Thermal correlation of the spin-½ XY model on the dual bow-tie lattice with two types of bond at T = 5

The infinite dual bow-tie lattice has sites A, B and C in each cell (x,y). With a bare letter meaning cell 0, the bonds of type 1 are the translates of A–B, A–B(1,0) and A–C(0,−1); those of type 2 are the translates of B–C and B–C(−1,0). Each site has Pauli matrices X, Y, Z, and H is the sum of XᵢXⱼ + YᵢYⱼ over bonds of type 1 and −(1/2) XᵢXⱼ − (1/2) YᵢYⱼ over bonds of type 2. Bound ⟨X₁X₂⟩, where spin 1 is on A and spin 2 is on B, in any equilibrium state at temperature T = 5 that has all of H's symmetries.

Bounds are rounded outwards (lower ones down, upper ones up), unless marked "about". Gaps come from the printed numbers.

In equilibrium no local operator a can lower the free energy, which gives the energy–entropy balance ⟨a†[H,a]⟩/T ≥ ⟨a†a⟩ ln(⟨a†a⟩/⟨aa†⟩). The right side is convex, and so at least its tangent (1 + t)⟨a†a⟩ − c⟨aa†⟩ whenever c ≥ eᵗ.

Number the nearby sites 3 = B(1,0), 4 = C(0,−1), 5 = A(−1,0), 6 = C, 7 = C(−1,0). Then [H, X₁] = −2iZ₁Y₂ − 2iZ₁Y₃ − 2iZ₁Y₄ and [H, Z₁] = −2iY₁X₂ + 2iX₁Y₂ − 2iY₁X₃ + 2iX₁Y₃ − 2iY₁X₄ + 2iX₁Y₄, and so on. Symmetry, with complex conjugation, reduces the averages needed below to m₁ = ⟨X₁X₂⟩, m₂ = ⟨Z₁Z₂⟩, m₃ = ⟨X₂X₆⟩, m₄ = ⟨X₁X₅⟩, m₅ = ⟨X₁X₆⟩, m₆ = ⟨X₁X₇⟩, m₇ = ⟨X₁X₄⟩, m₈ = ⟨X₂X₃⟩ and m₉ = ⟨X₂X₄⟩. Each inequality is scaled to whole numbers.

For a lower bound:
a = X₂ − X₁ − iY₁Z₂ + iZ₁Y₂ has ⟨a†a⟩ = 4 − 8m₁ − 4m₂, ⟨aa†⟩ = 4 + 4m₂ and ⟨a†[H,a]⟩ = 8 − 32m₁ − 8m₂ + 8m₃ + 8m₄ − 4m₅ − 4m₆ − 8m₇ + 8m₈ + 8m₉, and with t = 3/2, c = 9/2 gives 12 + 17m₁ + 33m₂ + 2m₃ + 2m₄ − m₅ − m₆ − 2m₇ + 2m₈ + 2m₉ ≥ 0.
a = Z₂ − iX₁Y₂ + iY₁X₂ − Z₁ has ⟨a†a⟩ = 4 − 8m₁ − 4m₂, ⟨aa†⟩ = 4 + 8m₁ − 4m₂ and ⟨a†[H,a]⟩ = 16 − 48m₁ − 16m₂ + 8m₃ + 8m₄ − 4m₅ − 4m₆ − 8m₇ + 8m₈ + 8m₉, and with t = 3/2, c = 9/2 gives 14 + 58m₁ − 14m₂ + 2m₃ + 2m₄ − m₅ − m₆ − 2m₇ + 2m₈ + 2m₉ ≥ 0.
Added with weights 2, 5, these make 94 + 324m₁ − 4m₂ + 14m₃ + 14m₄ − 7m₅ − 7m₆ − 14m₇ + 14m₈ + 14m₉ ≥ 0. As no m exceeds 1 in size, m₁ ≥ −91/162, about −0.562.

For an upper bound:
a = X₁X₂ + Y₁Y₂ + Z₁Z₂ has ⟨a†a⟩ = 3 − 4m₁ − 2m₂, ⟨aa†⟩ = 3 − 4m₁ − 2m₂ and ⟨a†[H,a]⟩ = −16m₁ + 8m₃ + 8m₄ − 4m₅ − 4m₆ − 8m₇ + 8m₈ + 8m₉, and with t = 0, c = 1 gives −4m₁ + 2m₃ + 2m₄ − m₅ − m₆ − 2m₇ + 2m₈ + 2m₉ ≥ 0.
a = X₂ − X₁ + iY₁Z₂ − iZ₁Y₂ has ⟨a†a⟩ = 4 + 4m₂, ⟨aa†⟩ = 4 − 8m₁ − 4m₂ and ⟨a†[H,a]⟩ = −8 − 16m₁ − 8m₂ + 8m₃ − 8m₇, and with t = 1/4, c = 9/7 gives −51 − 472m₁ − 411m₂ + 56m₃ − 56m₇ ≥ 0.
a = Z₂ + iX₁Y₂ − iY₁X₂ − Z₁ has ⟨a†a⟩ = 4 + 8m₁ − 4m₂, ⟨aa†⟩ = 4 − 8m₁ − 4m₂ and ⟨a†[H,a]⟩ = −16 − 48m₁ + 16m₂ + 8m₃ − 8m₄ + 4m₅ + 4m₆ − 8m₇ − 8m₈ − 8m₉, and with t = 1/2, c = 5/3 gives −19 − 262m₁ + 19m₂ + 12m₃ − 12m₄ + 6m₅ + 6m₆ − 12m₇ − 12m₈ − 12m₉ ≥ 0.
Added with weights 111, 1, 19, these make −412 − 5894m₁ − 50m₂ + 506m₃ − 6m₄ + 3m₅ + 3m₆ − 506m₇ − 6m₈ − 6m₉ ≥ 0. As no m exceeds 1 in size, m₁ ≤ 337/2947, about 0.114.

Imposing this for every a on k connected sites, at 12 equally spaced t up to ±1.1, with stationarity and positive density matrices on k + 1 sites, is a semidefinite program. Gaps are relative to the size of a 14-site cluster's uncertified −0.19.
k | shapes of k sites | unknown averages | m₁ ≥ | m₁ ≤ | gap | time
1 | 3 | 6 | −1.000 | 0.504 | 792% | 0.2 s
2 | 3 | 20 | −0.365 | −0.070 | 155% | 0.2 s
3 | 8 | 216 | −0.292 | −0.117 | 92% | 4 s

At k = 3, the range is [−0.708, 0.708] without the balance inequalities, [−0.689, −0.104] with only the negative t, [−0.294, −0.098] with only the positive t, and [−0.305, −0.114] with four t up to ±0.9. Leaving out stationarity changes neither end by as much as 0.001. At other temperatures, with the t spaced to suit, it is [−0.055, −0.045] at T = 20, [−0.121, −0.079] at T = 10, [−0.601, −0.122] at T = 5/2 and [−0.693, −0.091] at T = 5/4.